Carrying a lower bound's operators from one geometry to the next: one C–H σ bond and one Li–C σ bond of methyllithium

Methyllithium (CH₃Li, SMILES [Li]C). Bond lengths in Å: Li–C 1.92; C–H5 1.09. We keep 4 electrons in 4 atom-centred combinations of RHF/cc-pVDZ orbitals, and freeze the other 8. They are 1 = sp(C→H5), 2 = s(H5), 3 = sp(Li→C), 4 = sp(C→Li).

Let a_p and b_p remove an up and a down electron from orbital p, and E_pq = a_p†a_q + b_p†b_q. Then H = Σ h_pq E_pq + ½ Σ (pq|rs) (E_pq E_rs − δ_qr E_ps) is defined by these rounded integrals, with h_pq = h_qp and (pq|rs) = (qp|rs) = (rs|pq). Any others are set to zero. That can drop small repulsion integrals. With that and the rounding, this H is only a model of the active space. Energies are in millihartree.
h11 = −1772, h22 = −1418, h33 = −821, h44 = −1679, h12 = −402, h13 = −47, h14 = −133, h23 = −81, h24 = −29, h34 = −165
(11|11) = 775, (11|22) = 490, (11|33) = 256, (11|44) = 556, (22|22) = 807, (22|33) = 215, (22|44) = 344, (33|33) = 249, (33|44) = 278, (44|44) = 619
(12|12) = 15, (13|13) = 5, (14|14) = 51, (23|23) = 2, (24|24) = 7, (34|34) = 13
(11|12) = −2, (11|13) = 22, (11|14) = 22, (11|23) = −3, (11|24) = 16, (11|34) = −3, (22|12) = 19, (22|13) = 20, (22|14) = 17, (22|24) = −8, (22|34) = 2, (33|12) = −2, (33|14) = 7, (33|23) = −2, (33|24) = 7, (33|34) = 24, (44|12) = −20, (44|13) = 11, (44|14) = 18, (44|23) = −5, (44|24) = 25, (44|34) = 12
(12|14) = 6, (12|24) = −3, (12|34) = 2, (14|23) = 2, (14|24) = −3, (14|34) = 4

E₀ is the lowest energy of this finite-basis H for 4 electrons with total spin 0. ⟨H⟩ is linear in the moments γ_pq = ⟨E_pq⟩ and Γ(pq|rs) = ⟨E_pq E_rs⟩ − δ_qr γ_ps, the spin-free one- and two-electron reduced density matrices (RDMs). As H is real, we can take the state to be real, with γ_pq = γ_qp and Γ(pq|rs) = Γ(rs|pq) = Γ(qp|sr). Minimizing ⟨H⟩ over all values of the moments that meet a chosen set of necessary conditions is a semidefinite program, and gives a lower bound (the variational 2-RDM method, or bootstrap).

Our operators are the excitations E_pq, the triplet excitations M_pq = √6 b_p†a_q, the singlet pairs S_pq = b_q a_p + b_p a_q, the triplet pairs T_pq = √6 a_q a_p, the hole pairs S† and T†, and c_p = √2 a_p and c†. The square roots only clear fractions. Averaging a state over all directions of its spin leaves γ and Γ unchanged, so we always do so, for trial states too. Then γ and Γ determine the averages of our operators' products. Normal ordering gives
⟨M_pq†M_rs⟩ = 3δ_pr γ_qs − Γ(qp|rs) − 2Γ(qs|rp)
⟨S_pq†S_rs⟩ = Γ(pr|qs) + Γ(ps|qr)
⟨T_pq†T_rs⟩ = Γ(pr|qs) − Γ(ps|qr)
For holes, add 2δ_pq w_rs + 2δ_rs w_pq − δ_ps w_rq − δ_rq w_ps to each Γ(pq|rs), where w = δ − γ.

The N-representability conditions that we impose are:
- Sum rules, two for the number of electrons and one for the total spin: Σ γ_pp = 4, Σ_r Γ(pq|rr) = 3γ_pq and Σ_r Γ(pr|rq) = 0.
- Box bounds: 0 ≤ γ_pp ≤ 2, 0 ≤ Γ(pp|qq) ≤ 4, and any other γ is within ±1 and Γ within ±2.
- ⟨A†A⟩ ≥ 0 for each single operator A above.
- The square O†O has ⟨O†O⟩ ≥ 0 for every real combination O of the operators in a chosen basis, so that their moment matrix ⟨A†B⟩ is positive semidefinite. It has a block for each type of operator, and the constant 1 counts as type E. Complete blocks give the P (S, T), Q (S†, T†) and G (E, M) conditions.

This H is small enough to diagonalize, so we do that first. To make a trial state, we take the main kets of the exact lowest state, and optimize and round their amplitudes. This trial state, which we don't normalize, gives an upper bound. In its kets, pq creates the singlet pair a_p†b_q† + a_q†b_p†, and pp creates a_p†b_p†.
ψ = 200|12 44⟩ + 173|11 44⟩ + 163|22 44⟩ + 110|12 34⟩ + 103|11 34⟩ + 78|22 34⟩ + 37|11 33⟩ + 35|12 33⟩ + 22|22 33⟩ + 20|13 44⟩ + 17|23 44⟩ − 10|14 33⟩ − 9|24 33⟩ − 7|11 22⟩ − 7|11 24⟩ − 5|11 23⟩ + 5|14 23⟩ + 3|14 22⟩
Its energy is U ≈ −4579.706, and its correlation energy, counted from the determinant of its most occupied natural orbitals, is 21. The orbitals hold 1.06, 0.94, 0.41 and 1.60 electrons, each rounded separately. By the gap we mean U minus the lower bound, and by a gain or loss a rise or fall of the lower bound. We also solve with complete blocks beforehand, and use that bound and E₀ to judge our progress and decide when to stop.

We start with an empty basis. The bound is then −6142.

At each step we look for single operators or small groups that would rule out the current minimizer, and shortlist them, mainly by cheap estimates that use ψ. We try each candidate by solving again, and keep the one that raises the bound most per operator. Those that we show or work through are picked afterwards: the winner, and a sample that favours large gains and violations. Choices are made before rounding, and ties or very near ties are broken arbitrarily. Gains, losses and computed bounds follow from the rounded gaps, so a very small gain or loss shows as zero. Moments, matrix entries, weights and other diagnostics are each rounded from unrounded values, so they can disagree in the last digits, or show as zero when small. Numbers are computed in floating point unless they are called proved. Proved bounds are rounded outwards, and the windows between them come from the printed numbers, as do percentages. By the minimizer we mean the optimal moments, taken near their analytic centre if they aren't unique.

The dual solution is a certificate: it writes ⟨H⟩ as the bound plus nonnegative terms, such as weighted squares. A term's slack is its value in ψ, so the slacks add up to the gap and show where the bound, or ψ, falls short. In a tight certificate, an operator's square can therefore have a large weight only if the operator nearly annihilates ψ. A certificate's split into squares isn't unique, so squares that we quote in different places can come from different splits.

Step 1. The gap is 1562. We try 22 candidates, and show 7.
Terms with most slack, taking at most one from each block: 174(1 − γ23) has 163; 158(1 − γ14) has 161; 42(2 + Γ(12|22)) has 103.
The off-diagonal moments that lower the minimizer's energy most, relative to ψ, are γ14 = 1 (−0.02 in ψ; coefficient −266 in ⟨H⟩, counting every term with this moment), γ23 = 1 (0.07 in ψ; coefficient −162 in ⟨H⟩), Γ(33|34) = −2 (0.12 in ψ; coefficient 48 in ⟨H⟩) and Γ(14|14) = −2 (−0.01 in ψ; coefficient 51 in ⟨H⟩).
Gains from some candidates: E22 and E42 → 83; M12 and M22 → 68; M13 and M33 → 76; M14, M21 and M22 → 150; M21 and M22 → 110; M21, M22 and M41 → 161; S12† and S22† → 122.
A larger group can help where its members can't. So when progress is slow, we may also add many of a block's operators at once, and repeatedly drop those that the certificate needs least. Of the groups along the way that are small enough for one step (never over 14) and keep over 15% of the gain that the pruning starts with, we take the one that gains most per operator. Blocks that are hardly violated or lack fewer than four operators are left out. A dash means that the operators added gain too little to be worth pruning, or that pruning left no such group.
block | lowest eigenvalue if complete | missing operators | gain from all | group left by pruning | its gain | per operator
E | −15 | 17 | 1528 | 1, E11, E12, E13, E14, E21, E22, E23, E24, E33, E34, E41, E42, E43 | 1496 | 107
M | −25 | 16 | 1528 | M11, M12, M13, M14, M21, M22, M23, M24, M31, M32, M33, M34, M42 | 1363 | 105
S | −16 | 10 | 946 | S11, S12, S13, S14, S22, S23, S24, S33, S34, S44 | 946 | 95
S† | −14 | 10 | 1008 | S11†, S12†, S13†, S14†, S22†, S23†, S24†, S33†, S34†, S44† | 1008 | 101
T | −6.3 | 6 | 434 | T12, T13, T14, T23, T24, T34 | 434 | 72
T† | −6.3 | 6 | 434 | T12†, T13†, T14†, T23†, T24†, T34† | 434 | 72
c | −1.0 | 4 | 64 | – | – | –
c† | −1.0 | 4 | 44 | – | – | –
We keep the constant, E11, E12, E13, E14, E21, E22, E23, E24, E33, E34, E41, E42 and E43.

In tables, O combines the new operators, and perhaps some already in the basis, so that its square has a negative average at the minimizer.

Steps 2 and 3, showing only what we keep:
step | gap | add | O | ⟨O†O⟩ | in ψ | gain
2 | 65.8 | E32 | E23 + 0.9 E32 | −2.8 | 0.82 | 21.1
3 | 44.7 | E31 | E13 + 0.9 E31 | −2.7 | 0.89 | 11.1

If a square averages to −v at the minimizer, forcing it up to zero should raise the bound by about kv²/2, where k is its stiffness. A new operator often gains more than that, since it allows other squares too. One extra solve gives the stiffness of every square: 1/k = gᵀ(∇²Φ)⁻¹g, where g is the gradient of that average with respect to the independent moments, and Φ = −μ Σ log det is the interior-point solver's barrier, summed over the blocks and scalar inequalities, at the central path's point with μ = gap/200.

Step 4. The gap is 33.6. We try 22 candidates, and show 10.
Terms with most slack: the square of E22 + 0.55 E12 − 0.5 E11 − 0.72 + … with weight 223 has 12; the square of M43 with weight 42 has 5.
Off the diagonal, the energy is lowered most by γ34 = 0.83 (0.78 in ψ; coefficient −330 in ⟨H⟩), Γ(12|12) = 0.19 (0.41 in ψ; coefficient 15 in ⟨H⟩) and Γ(14|14) = −0.07 (−0.01 in ψ; coefficient 51 in ⟨H⟩).
add | lowest eigenvector of the enlarged matrix | eigenvalue −v | eigenvector's square in ψ | k | kv²/2 | gain
M11, M12, M21 | 0.7 M11 − 0.6 M12 + 0.5 M21 | −0.28 | 0.094 | 200 | 7.8 | 18.2
M12, M21, M22 | 0.7 M22 + 0.6 M12 − 0.5 M21 | −0.28 | 0.094 | 200 | 7.8 | 17.7
M21, M22 | 0.8 M21 − 0.6 M22 | −0.030 | 0.026 | 4100 | 1.8 | 1.5
M33, M43 | M43 + 0.3 M33 | −0.11 | 0.006 | 1500 | 9.1 | 5.5
M43, M44 | M43 − 0.3 M44 | −0.11 | 0.010 | 1400 | 8.5 | 5.6
S11, S12, S22 | 0.7 S12 − 0.6 S22 − 0.5 S11 | −0.18 | 0.060 | 450 | 7.3 | 16.7
S12, S22 | 0.8 S22 − 0.5 S12 | −0.043 | 0.022 | 8900 | 8.2 | 6.6
S11†, S12† | 0.8 S11† + 0.5 S12† | −0.038 | 0.025 | 5600 | 4.0 | 3.2
S11†, S12†, S22† | 0.7 S12† + 0.6 S11† + 0.5 S22† | −0.18 | 0.060 | 460 | 7.5 | 16.0
S34†, S44† | S44† + 0.3 S34† | −0.075 | 0.0040 | 2800 | 7.9 | 3.8
We keep M11, M12 and M21. The operator M11 − 1.1 M12 takes an electron from the antibonding combination of sp(C→H5) and s(H5), φ1 − 1.1φ2 (where φ_p is orbital p), which holds only 0.019 electrons. So its square averages to only 0.043 in ψ, against 1.8 for M11 alone. The new certificate has M11 in the square of M11 − 0.7 M12 + 0.54 M21, with weight 83, and its cross terms with M11 supply −347 of the coefficient −804 of γ12 in ⟨H⟩.

Steps 5 to 8, showing only what we keep:
step | gap | add | O | ⟨O†O⟩ | in ψ | gain
5 | 15.35 | M34, M43, M44 | M43 − 0.7 M44 − 0.3 M34 | −0.27 | 0.042 | 9.99
6 | 5.36 | M41 | M21 + 0.9 M11 − 0.2 M41 | −0.020 | 0.0078 | 0.56
7 | 4.80 | S11†, S12†, S34†, S44† | S44† + 0.7 S11† + 0.4 S12† + 0.2 S34† | −0.10 | 0.031 | 1.81
8 | 2.989 | M31 | M43 − 0.6 M41 − 0.3 M31 + 0.15 M34 | −0.037 | 0.015 | 0.327

With 28 operators added, the gap is 2.662. We stop here to keep the program small. The gap misses our target of 1.613 by a factor of about 1.65, so we loosen our targets for the later geometries by that factor. We try removing each operator in turn, but drop none.

The sum-of-squares certificate for the conditions that we chose, rounded to rational numbers and verified in exact arithmetic, proves E₀ ≥ −4582.369. These are some of its main squares:
weight | operator | slack
378 | E22 + 0.34 E11 + 0.29 E12 − 1.42 + … | 0.24
328 | E11 − 0.46 E12 + 0.38 E21 − 0.86 + … | 0.24
97 | M11 − 0.62 M12 + 0.59 M21 − 0.23 M43 + … | 0.10
33 | M44 + 0.5 M34 − 0.32 M43 + 0.17 M12 + … | 0.27
The sum E11 + E22 counts the electrons in sp(C→H5) and s(H5) together, and that number fluctuates much less than its parts: its variance is 0.0094 in ψ, against 0.41 for E11 alone.
The operator E11 − 1.1 E12 takes an electron from the antibonding combination of sp(C→H5) and s(H5), φ1 − 1.1φ2, which holds only 0.019 electrons. So its square averages to only 0.065 in ψ, against 1.5 for E11 alone.
The operator M12 − 0.9 M11 takes an electron from the antibonding combination of s(H5) and sp(C→H5), φ2 − 0.9φ1, which holds only 0.019 electrons. So its square averages to only 0.031 in ψ, against 1.1 for M12 alone.

With the trial state, we have proved −4582.369 ≤ E₀ ≤ −4579.705, a window of 2.664, or 13% of ψ's correlation energy. Our earlier diagonalization gave E₀ ≈ −4579.773, so the lower bound is off by 2.596 and the upper by 0.068.

The next geometry: one C–H σ bond and one Li–C σ bond of methyllithium with its C–H5 bond stretched to 1.55 Å. We number each geometry's orbitals to match the last as well as we can, by their names, integrals and mean-field density, and carry each operator over by those numbers. H now has these integrals:
h11 = −1590, h22 = −1288, h33 = −801, h44 = −1616, h12 = −169, h13 = −47, h14 = −119, h23 = −70, h24 = −33, h34 = −186
(11|11) = 673, (11|22) = 376, (11|33) = 254, (11|44) = 533, (22|22) = 694, (22|33) = 201, (22|44) = 284, (33|33) = 248, (33|44) = 280, (44|44) = 634
(12|12) = 11, (13|13) = 7, (14|14) = 51, (23|23) = 3, (24|24) = 3, (34|34) = 13
(11|12) = −18, (11|13) = 19, (11|14) = 35, (11|24) = 13, (11|34) = 5, (22|12) = −5, (22|13) = 24, (22|14) = 23, (22|23) = 4, (22|24) = 5, (22|34) = 4, (33|12) = −2, (33|14) = 4, (33|23) = −3, (33|24) = 4, (33|34) = 25, (44|12) = −24, (44|13) = 7, (44|14) = 17, (44|23) = −4, (44|24) = 18, (44|34) = 19
(12|14) = 4, (12|23) = 2, (12|24) = −2, (12|34) = 2, (13|14) = 5, (13|23) = 3, (13|34) = −2, (14|23) = 3, (14|24) = −4

As before, we first diagonalize H, solve with complete blocks, and make a trial state:
ψ = 100|12 44⟩ + 85|22 44⟩ + 61|11 44⟩ + 55|12 34⟩ + 37|11 34⟩ + 37|22 34⟩ + 18|12 33⟩ + 14|11 33⟩ + 11|13 44⟩ + 10|22 33⟩ + 10|23 44⟩ − 6|14 33⟩ − 5|11 22⟩ − 5|24 33⟩ − 3|11 23⟩ − 3|11 24⟩ + 3|14 23⟩
Its energy is U ≈ −4012.113, and its correlation energy, counted from the determinant of its most occupied natural orbitals, is 33. The orbitals hold 0.93, 1.06, 0.40 and 1.61 electrons.

With the same 28 operators, the bound is −4015.79 and the gap is 3.68. This is what removing some of them would lose, for the last H and for this one:
operator | loss before | loss now
E13 | 12.62 | 17.02
E24 | 17.15 | 10.53
M31 | 0.327 | 0.44
M34 | 1.28 | 2.42
M43 | 2.49 | 3.26
S12† | 0.41 | 0.81

We add nothing here, because the gap meets our loosened target of 4.26, though it misses the original one of 2.584. Complete blocks would leave 1.341. We try removing each operator in turn, but drop none.

The sum-of-squares certificate for the conditions that we chose, rounded to rational numbers and verified in exact arithmetic, proves E₀ ≥ −4015.79. These are some of its main squares:
weight | operator | slack
368 | E22 + 0.26 E11 − 0.25 E21 − 1.47 + … | 0.41
143 | E11 − 0.36 E12 + 0.35 E21 − 0.93 + … | 0.69
35 | M11 + 0.83 M21 − 0.61 M12 − 0.3 M43 + … | 0.09
26 | M44 − 0.57 M43 + 0.44 M34 + 0.19 M21 + … | 0.23
The sum E11 + E22 counts the electrons in sp(C→H5) and s(H5) together, and that number fluctuates much less than its parts: its variance is 0.014 in ψ, against 0.34 for E11 alone.

With the trial state, we have proved −4015.79 ≤ E₀ ≤ −4012.11, a window of 3.68, or 11% of ψ's correlation energy. Our earlier diagonalization gave E₀ ≈ −4012.22, so the lower bound is off by 3.57 and the upper by 0.11.

The next geometry: one C–H σ bond and one Li–C σ bond of methyllithium with its C–H5 bond stretched to 1.85 Å. H now has these integrals:
h11 = −1503, h22 = −1201, h33 = −789, h44 = −1584, h12 = −94, h13 = −41, h14 = −99, h23 = −62, h24 = −25, h34 = −196
(11|11) = 631, (11|22) = 322, (11|33) = 253, (11|44) = 527, (22|22) = 637, (22|33) = 195, (22|44) = 255, (33|33) = 246, (33|44) = 279, (44|44) = 642
(12|12) = 9, (13|13) = 8, (14|14) = 53, (23|23) = 4, (24|24) = 2, (34|34) = 13
(11|12) = −23, (11|13) = 13, (11|14) = 36, (11|23) = 2, (11|24) = 11, (11|34) = 9, (22|12) = −13, (22|13) = 24, (22|14) = 21, (22|23) = 3, (22|24) = 8, (22|34) = 4, (33|13) = −2, (33|14) = 3, (33|23) = −3, (33|24) = 3, (33|34) = 25, (44|12) = −26, (44|13) = 2, (44|14) = 15, (44|23) = −5, (44|24) = 15, (44|34) = 22
(12|14) = 3, (12|23) = 2, (12|24) = −2, (12|34) = 2, (13|14) = 6, (13|23) = 3, (13|34) = −2, (14|23) = 4, (14|24) = −5, (23|34) = −2

As before, we first diagonalize H, solve with complete blocks, and make a trial state:
ψ = 100|12 44⟩ + 87|22 44⟩ + 55|12 34⟩ + 47|11 44⟩ + 36|22 34⟩ + 29|11 34⟩ + 18|12 33⟩ + 14|23 44⟩ + 13|13 44⟩ + 11|11 33⟩ + 10|22 33⟩ − 7|11 22⟩ − 7|14 33⟩ − 6|24 33⟩ − 4|11 23⟩ + 4|14 23⟩ − 3|11 24⟩
Its energy is U ≈ −3784.375, and its correlation energy, counted from the determinant of its most occupied natural orbitals, is 41. The orbitals hold 0.86, 1.12, 0.39 and 1.63 electrons.

With the same 28 operators, the bound is −3790.38 and the gap is 6.00. This is what removing some of them would lose, for the last H and for this one:
operator | loss before | loss now
1 | 105.7 | 101.3
E11 | 37.6 | 34.7
E12 | 32.4 | 31.5
E21 | 22.95 | 25.2
E24 | 10.53 | 8.95
E32 | 12.41 | 15.84
E34 | 6.03 | 11.44
E42 | 8.89 | 7.39
E43 | 9.32 | 19.75
M41 | 0.12 | 0.06

Step 1. The gap is 6.00. We try 22 candidates, and show 8.
Terms with most slack: the square of E33 + 0.99 E22 + 0.38 E12 − 1.51 + … with weight 110 has 1.9; the square of S44† + 0.35 S11† + 0.28 S34† + 0.15 S12† with weight 53 has 0.6.
(a) The minimizer has Γ(24|24) = −0.09 (−0.01 in ψ; coefficient 2 in ⟨H⟩) and γ22 = 1.143 (1.124 in ψ). For A = S22†, B = S44† and C = S12†,
⟨A†A⟩ = 4 − 4γ22 + 2Γ(22|22) = 0.31
⟨A†B⟩ = 2Γ(24|24) = −0.178, ⟨B†B⟩ = 4 − 4γ44 + 2Γ(44|44) = 0.08
⟨A†C⟩ = −2γ12 + 2Γ(12|22) = −0.64, ⟨B†C⟩ = 2Γ(14|24) = 0.15, ⟨C†C⟩ = 2 − γ11 − γ22 + Γ(11|22) + Γ(12|21) = 1.37
So O = A + 0.8B + 0.4C has ⟨O†O⟩ = −0.12, against 0.088 in ψ.
Adding S22† would give the enlarged matrix the lowest eigenvalue −0.10, whose eigenvector's square has stiffness 130, which suggests a gain of 0.65. It gains 0.59.
(b) The minimizer has Γ(34|34) = 0.16 (0.21 in ψ; coefficient 13 in ⟨H⟩) and Γ(14|14) = −0.08 (−0.03 in ψ; coefficient 53 in ⟨H⟩). For A = S34†, B = S44†, C = S33† and D = S11†,
⟨A†A⟩ = 2 − γ33 − γ44 + Γ(33|44) + Γ(34|43) = 0.671
⟨A†B⟩ = −2γ34 + 2Γ(34|44) = −0.194, ⟨B†B⟩ = 4 − 4γ44 + 2Γ(44|44) = 0.084
⟨A†C⟩ = −2γ34 + 2Γ(33|34) = −1.281, ⟨B†C⟩ = 2Γ(34|34) = 0.324, ⟨C†C⟩ = 4 − 4γ33 + 2Γ(33|33) = 2.49
⟨A†D⟩ = 2Γ(13|14) = −0.011, ⟨B†D⟩ = 2Γ(14|14) = −0.155, ⟨C†D⟩ = 2Γ(13|13) = −0.07, ⟨D†D⟩ = 4 − 4γ11 + 2Γ(11|11) = 0.94
So O = A + 0.9B + 0.4C + 0.2D has ⟨O†O⟩ = −0.037, against 0.020 in ψ.
Adding S33† would give eigenvalue −0.018 and stiffness 2200, so we expect 0.36. It gains 0.68.
Gains from other candidates: M22 → 0.48; M32 → 0.46; M33 → 0.48; S13† → 0.03; T13, T23 and T24 → 0.38; T13†, T14† and T24† → 0.38.
We keep S33†, which puts a singlet pair into sp(Li→C). The operator S33† + 2.1 S34† puts an electron into the bonding combination of sp(Li→C) and sp(C→Li), φ3 + 2.1φ4, which already holds 1.99 electrons. So its square averages to only 0.064 in ψ, against 2.5 for S33† alone. The new certificate has S33† in the square of S44† + 0.7 S34† + 0.26 S11† + 0.23 S33† + …, with weight 55, and its cross terms with S33† supply 35 of the coefficient 50 of Γ(33|34) in ⟨H⟩.

With 1 operator added, the gap is 5.32. We stop here, because the gap meets our loosened target of 5.85, though it misses the original one of 3.54. Complete blocks would leave 1.921. We try removing each operator in turn, and drop M41, which adds little. The gap is then 5.35.

The sum-of-squares certificate for the conditions that we chose, rounded to rational numbers and verified in exact arithmetic, proves E₀ ≥ −3789.73. These are some of its main squares:
weight | operator | slack
318 | E22 + 0.31 E33 − 0.24 E21 − 1.53 + … | 0.8
131 | E33 + 0.51 E43 − 0.25 E11 − 0.49 + … | 1.3
86 | E11 + 0.41 E21 + 0.41 E43 − 1.38 + … | 0.9
35 | M21 + 0.68 M11 − 0.27 M12 − 0.26 M43 + … | 0.2
The operator M11 − 0.9 M12 takes an electron from the antibonding combination of sp(C→H5) and s(H5), φ1 − 0.9φ2, which holds only 0.10 electrons. So its square averages to only 0.18 in ψ, against 2.1 for M11 alone.

With the trial state, we have proved −3789.73 ≤ E₀ ≤ −3784.37, a window of 5.36, or 13% of ψ's correlation energy. Our earlier diagonalization gave E₀ ≈ −3784.54, so the lower bound is off by 5.19 and the upper by 0.17.

The next geometry: one C–H σ bond and one Li–C σ bond of methyllithium with its C–H5 bond stretched to 2.25 Å. The orbitals are now 1 = p(C→H5), 2 = s(H5), 3 = sp(Li→C), 4 = sp(C→Li). H now has these integrals:
h11 = −1422, h22 = −1103, h33 = −774, h44 = −1548, h12 = −42, h13 = −33, h14 = −74, h23 = −50, h24 = −16, h34 = −204
(11|11) = 601, (11|22) = 269, (11|33) = 251, (11|44) = 525, (22|22) = 582, (22|33) = 187, (22|44) = 224, (33|33) = 245, (33|44) = 277, (44|44) = 648
(12|12) = 8, (13|13) = 8, (14|14) = 56, (23|23) = 4, (24|24) = 2, (34|34) = 13
(11|12) = −25, (11|13) = 7, (11|14) = 34, (11|24) = 10, (11|34) = 14, (22|12) = −16, (22|13) = 23, (22|14) = 17, (22|24) = 10, (22|34) = 4, (33|13) = −2, (33|14) = 4, (33|23) = −3, (33|24) = 2, (33|34) = 25, (44|12) = −25, (44|13) = −4, (44|14) = 14, (44|23) = −6, (44|24) = 13, (44|34) = 27
(12|14) = 2, (12|23) = 3, (12|24) = −2, (13|14) = 7, (13|23) = 4, (13|34) = −2, (14|23) = 5, (14|24) = −5, (14|34) = −2, (23|34) = −2

As before, we first diagonalize H, solve with complete blocks, and make a trial state:
ψ = 100|12 44⟩ + 90|22 44⟩ + 58|12 34⟩ + 36|22 34⟩ + 33|11 44⟩ + 22|11 34⟩ + 20|12 33⟩ + 19|23 44⟩ + 14|13 44⟩ + 10|22 33⟩ + 9|11 33⟩ − 8|11 22⟩ − 7|14 33⟩ − 7|24 33⟩ + 4|14 23⟩ − 3|11 23⟩
Its energy is U ≈ −3576.469, and its correlation energy, counted from the determinant of its most occupied natural orbitals, is 50. The orbitals hold 0.80, 1.17, 0.41 and 1.61 electrons, each rounded separately.

With the same 28 operators, the bound is −3584.92 and the gap is 8.45. This is what removing some of them would lose, for the last H and for this one:
operator | loss before | loss now
E14 | 4.61 | 5.38
E23 | 33.5 | 37.5
E43 | 11.46 | 14.17
M12 | 12.88 | 12.02
M31 | 0.98 | 1.52
S33† | 0.71 | 1.13

Step 1. The gap is 8.45. We try 22 candidates, and show 8.
Terms with most slack: the square of E22 + 0.99 E33 − 0.29 E34 − 1.45 + … with weight 126 has 3.3; the square of S44† + 0.73 S34† + 0.27 S11† + 0.27 S33† + … with weight 45 has 0.9.
(a) The minimizer has Γ(12|33) = 0.26 (0.32 in ψ; coefficient 0 in ⟨H⟩). For A = T23, B = T24 and C = T13,
⟨A†A⟩ = Γ(22|33) − Γ(23|32) = 0.639
⟨A†B⟩ = Γ(22|34) − Γ(23|42) = 1.325, ⟨B†B⟩ = Γ(22|44) − Γ(24|42) = 2.88
⟨A†C⟩ = Γ(12|33) − Γ(13|32) = 0.385, ⟨B†C⟩ = Γ(12|34) − Γ(14|32) = 1.050, ⟨C†C⟩ = Γ(11|33) − Γ(13|31) = 0.51
So O = A − 0.7B + 0.6C has ⟨O†O⟩ = −0.041, against 0.025 in ψ.
Adding T13, T23 and T24 would give eigenvalue −0.024 and stiffness 1200, so we expect 0.35. They gain 0.36.
(b) The minimizer has Γ(24|24) = −0.10 (−0.01 in ψ; coefficient 2 in ⟨H⟩). For A = S22†, B = S44† and C = S12†,
⟨A†A⟩ = 4 − 4γ22 + 2Γ(22|22) = 0.15
⟨A†B⟩ = 2Γ(24|24) = −0.19, ⟨B†B⟩ = 4 − 4γ44 + 2Γ(44|44) = 0.09
⟨A†C⟩ = −2γ12 + 2Γ(12|22) = −0.47, ⟨B†C⟩ = 2Γ(14|24) = 0.15, ⟨C†C⟩ = 2 − γ11 − γ22 + Γ(11|22) + Γ(12|21) = 1.41
So O = A + 0.8B + 0.2C has ⟨O†O⟩ = −0.18, against 0.11 in ψ.
Adding S22† would give eigenvalue −0.14 and stiffness 52, so we expect 0.51. It gains 0.52.
Gains from other candidates: M14 → 0.11; M23 and M24 → 0.69; M24 → 0.21; M33 → 0.19; T12†, T14† and T24† → 0.26; T13†, T14† and T24† → 0.36.
We keep S22†, which puts a singlet pair into s(H5). To see why S22† and S12† go together, note that S22†|11 44⟩ = −S12†|12 44⟩. These kets have amplitudes 33 and 100 in ψ, so they cancel in S22† + 0.33 S12†. Its square averages to 0.029 in ψ, against 0.22 for S22† alone. The new certificate has S22† in the square of S22† + 0.5 S12† + 0.26 S44† + 0.25 S11† + …, with weight 12, and its cross terms with S22† supply −25 of the coefficient −84 of γ12 in ⟨H⟩.

Step 2. The gap is 7.93. We try 22 candidates, and show 12.
Slack in each block or other part of the certificate, leaving out any that rounds to zero: E 6.4, M 0.5, S† 1.0.
(a) The minimizer has γ24 = −0.13 (−0.08 in ψ; coefficient −32 in ⟨H⟩) and γ22 = 1.186 (1.172 in ψ). For A = T12†, B = T14† and C = T24†,
⟨A†A⟩ = 6 − 3γ11 − 3γ22 + Γ(11|22) − Γ(12|21) = 0.091
⟨A†B⟩ = −3γ24 + Γ(11|24) − Γ(12|41) = 0.254, ⟨B†B⟩ = 6 − 3γ11 − 3γ44 + Γ(11|44) − Γ(14|41) = 0.64
⟨A†C⟩ = 3γ14 + Γ(12|24) − Γ(14|22) = −0.213, ⟨B†C⟩ = −3γ12 + Γ(12|44) − Γ(14|42) = −0.40, ⟨C†C⟩ = 6 − 3γ22 − 3γ44 + Γ(22|44) − Γ(24|42) = 0.51
So O = A − 0.3B + 0.2C has ⟨O†O⟩ = −0.021, against 0.012 in ψ.
Adding T12†, T14† and T24† would give eigenvalue −0.020 and stiffness 2100, so we expect 0.42. They gain 0.41.
(b) The minimizer has Γ(11|24) = −0.11 (−0.05 in ψ; coefficient 20 in ⟨H⟩) and Γ(12|32) = 0.00 (0.06 in ψ; coefficient 6 in ⟨H⟩). For A = M21, B = M41, C = M11 and D = M32,
⟨A†A⟩ = 3γ11 − 2Γ(11|22) − Γ(12|21) = 0.272
⟨A†B⟩ = −2Γ(11|24) − Γ(12|41) = 0.205, ⟨B†B⟩ = 3γ11 − 2Γ(11|44) − Γ(14|41) = 0.64
⟨A†C⟩ = −3Γ(11|12) = −0.699, ⟨B†C⟩ = −3Γ(11|14) = −0.06, ⟨C†C⟩ = 3γ11 − 3Γ(11|11) = 2.09
⟨A†D⟩ = −3Γ(12|32) = 0.01, ⟨B†D⟩ = −2Γ(12|34) − Γ(14|32) = −1.11, ⟨C†D⟩ = −Γ(11|23) − 2Γ(12|31) = −0.24, ⟨D†D⟩ = 3γ22 − 2Γ(22|33) − Γ(23|32) = 2.90
So O = A − 0.6B + 0.3C − 0.2D has ⟨O†O⟩ = −0.079, against 0.039 in ψ.
Adding M32 and M41 would give eigenvalue −0.073 and stiffness 190, so we expect 0.51. They gain 1.18, and separately they gain 0.36 and 0.08.
Gains from other candidates: M13 → 0.06; M22 → 0.38; M23 and M24 → 0.86; M24 → 0.18; M42 → 0.36; S13† and S23† → 1.14; S14† → 0.10; S14† and S23† → 1.06; S23† → 0.55; T13, T23 and T34 → 0.41.
We keep M32 and M41.

With 3 operators added, the gap is 6.75. We stop here, because the gap meets our loosened target of 6.98, though it misses the original one of 4.23. Complete blocks would leave 2.323. We try removing each operator in turn, but drop none.

The sum-of-squares certificate for the conditions that we chose, rounded to rational numbers and verified in exact arithmetic, proves E₀ ≥ −3583.23. These are some of its main squares:
weight | operator | slack
310 | E22 + 0.42 E33 + 0.27 E11 − 1.65 + … | 1.4
128 | E33 + 0.42 E43 − 0.28 E34 − 0.48 + … | 1.5
50 | S44† + 0.77 S34† + 0.27 S33† + 0.27 S11† + … | 0.7
48 | E13 − 0.68 E14 − 0.32 E41 − 0.2 E24 + … | 0.3

With the trial state, we have proved −3583.23 ≤ E₀ ≤ −3576.46, a window of 6.77, or 14% of ψ's correlation energy. Our earlier diagonalization gave E₀ ≈ −3576.75, so the lower bound is off by 6.48 and the upper by 0.29.

Here is a summary, with the gap that each H has if we give it the final basis, or complete blocks:
C–H5 in Å | gap at first | added | dropped | kept | gap then | with the final basis | with complete blocks
1.09 | 1562 | 28 | 0 | 28 | 2.662 | 2.337 | 0.752
1.55 | 3.68 | 0 | 0 | 28 | 3.68 | 3.16 | 1.341
1.85 | 6.00 | 1 | 1 | 28 | 5.35 | 4.48 | 1.921
2.25 | 8.45 | 3 | 0 | 31 | 6.75 | 6.75 | 2.323